Laser alignment of dibromochloroborane at 30 GW/cm²

Treat dibromochloroborane (SMILES ClB(Br)Br) as a rigid rotor with polarizabilities 12.8, 11.62 and 7.78 Å³ along its principal axes of inertia a, b and c (B3LYP/def2-TZVPPD), in a linearly polarized, nonresonant laser. With no angular momentum about the polarization, a state is a function of the polarization's direction n = (x, y, z) in that frame. In GHz, with L = −i n×∇ on the unit sphere, rounded rotational constants, a coupling of 0.3163 per Å³·GW/cm² and an isotropic shift dropped,

H = 2.4 L_x² + 1.17 L_y² + 0.786 L_z² − 47.6x² − 36.4y².

Ignoring nuclear spin, bound the ground level E, the distance δ to the lowest level that is odd under n → −n, and the alignment ⟨x²⟩. All claims are about this model, not about experiment.

Bounds, including derived ones, are rounded outwards (lower ones down, upper ones up). Percentages come from the printed numbers.

Write X = x², Y = y² and Z = z², so that X + Y + Z = 1. Since ‖(iL_x − w·yz)ψ‖² ≥ 0, L_x² ≥ w(Z − Y) − w²YZ for any real w, and cyclically for the other axes. The choices w = (−2.14, 5.6, −3.46) give

2.4 L_x² ≥ −5.136(Z − Y) − 10.99104YZ,
1.17 L_y² ≥ 6.552(X − Z) − 36.6912ZX,
0.786 L_z² ≥ −2.71956(Y − X) − 9.4096776XY,

so H ≥ U ≈ −38.3284X − 33.9836Y − 11.688Z − 10.991YZ − 36.6912ZX − 9.4097XY. A quadratic on a triangle is lowest at a corner, or at a stationary point of an edge or of the inside. The corners give −38.3284, −33.9836 and −11.6880, and the stationary points −39.0167 at (0.863, 0, 0.137), −39.0100 at (0.731, 0.269, 0) and −39.0330 at (0.797, 0.127, 0.076). Hence E ≥ −39.033, where the potential alone gives −47.6.

The table shows what each square is worth, with the other w's optimized again. If the w's add to zero, U is the local energy of the exponential of a quadratic form, as in Barta's method. Slack is the distance to the best upper bound below, −38.191321584, relative to the zero-point energy 9.41.

choice | bound | slack
all three free | −39.033 | 8.9%
sum zero: (−2.14, 5.6, −3.46) | −39.033 | 8.9%
without 2.4 L_x² | −39.48 | 14%
without 1.17 L_y² | −43.65 | 58%
without 0.786 L_z² | −40.67 | 26%

Here the third free parameter gains almost nothing over Barta's form.

From above, |x|⁴ has ⟨x²⟩ = 9/11 and energy 1.956·16/7 − 47.6·9/11 − 36.4/11, so E ≤ −37.783, too high by 4.3% of the zero-point energy. To converge, keep the spherical harmonics of one parity up to degree J (Ritz's upper bound), and among the rest replace the potential by −47.6. That lowers H and leaves only degree J + 2 coupled, while higher degrees lie above 0.786(J + 4)(J + 5) − 47.6.

J (even, odd) | E | odd level | δ | time
0, 1 | [−48, −28] | [−43.5, −33.8] | [−16, 15] | 9 ms
2, 3 | [−40.0, −36.8] | [−38.47, −37.78] | [−1.7, 2.3] | 10 ms
4, 5 | [−38.24, −38.11] | [−38.159, −38.140] | [−0.05, 0.10] | 10 ms
6, 7 | [−38.1918, −38.1897] | [−38.15344, −38.15322] | [0.0362, 0.0386] | 20 ms
8, 9 | [−38.191325, −38.191307] | [−38.1533926, −38.1533912] | [0.037914, 0.037934] | 30 ms
10, 11 | [−38.191321659, −38.191321584] | [−38.153392353, −38.153392346] | [0.0379292, 0.0379294] | 40 ms

This passes the three squares at J = 4. Without the laser δ would be 1.956, so it is now 0.019 of that. E is concave in the coefficient 47.6 of −x², with slope −⟨x²⟩. It is at least −37.7967 at 47.1 and −38.5876 at 48.1, and at most −38.1913 midway. So (−37.7967 + 38.1913)/0.5 ≤ ⟨x²⟩ ≤ (−38.1913 + 38.5876)/0.5, and the a axis of dibromochloroborane has 0.7892 ≤ ⟨x²⟩ ≤ 0.7926. The last Ritz state has means (0.791, 0.127, 0.082) for (X, Y, Z), uncertified.

Gaps and ratios use the printed bounds unless stated. Intermediate decimals and uncertified values are each rounded from full precision.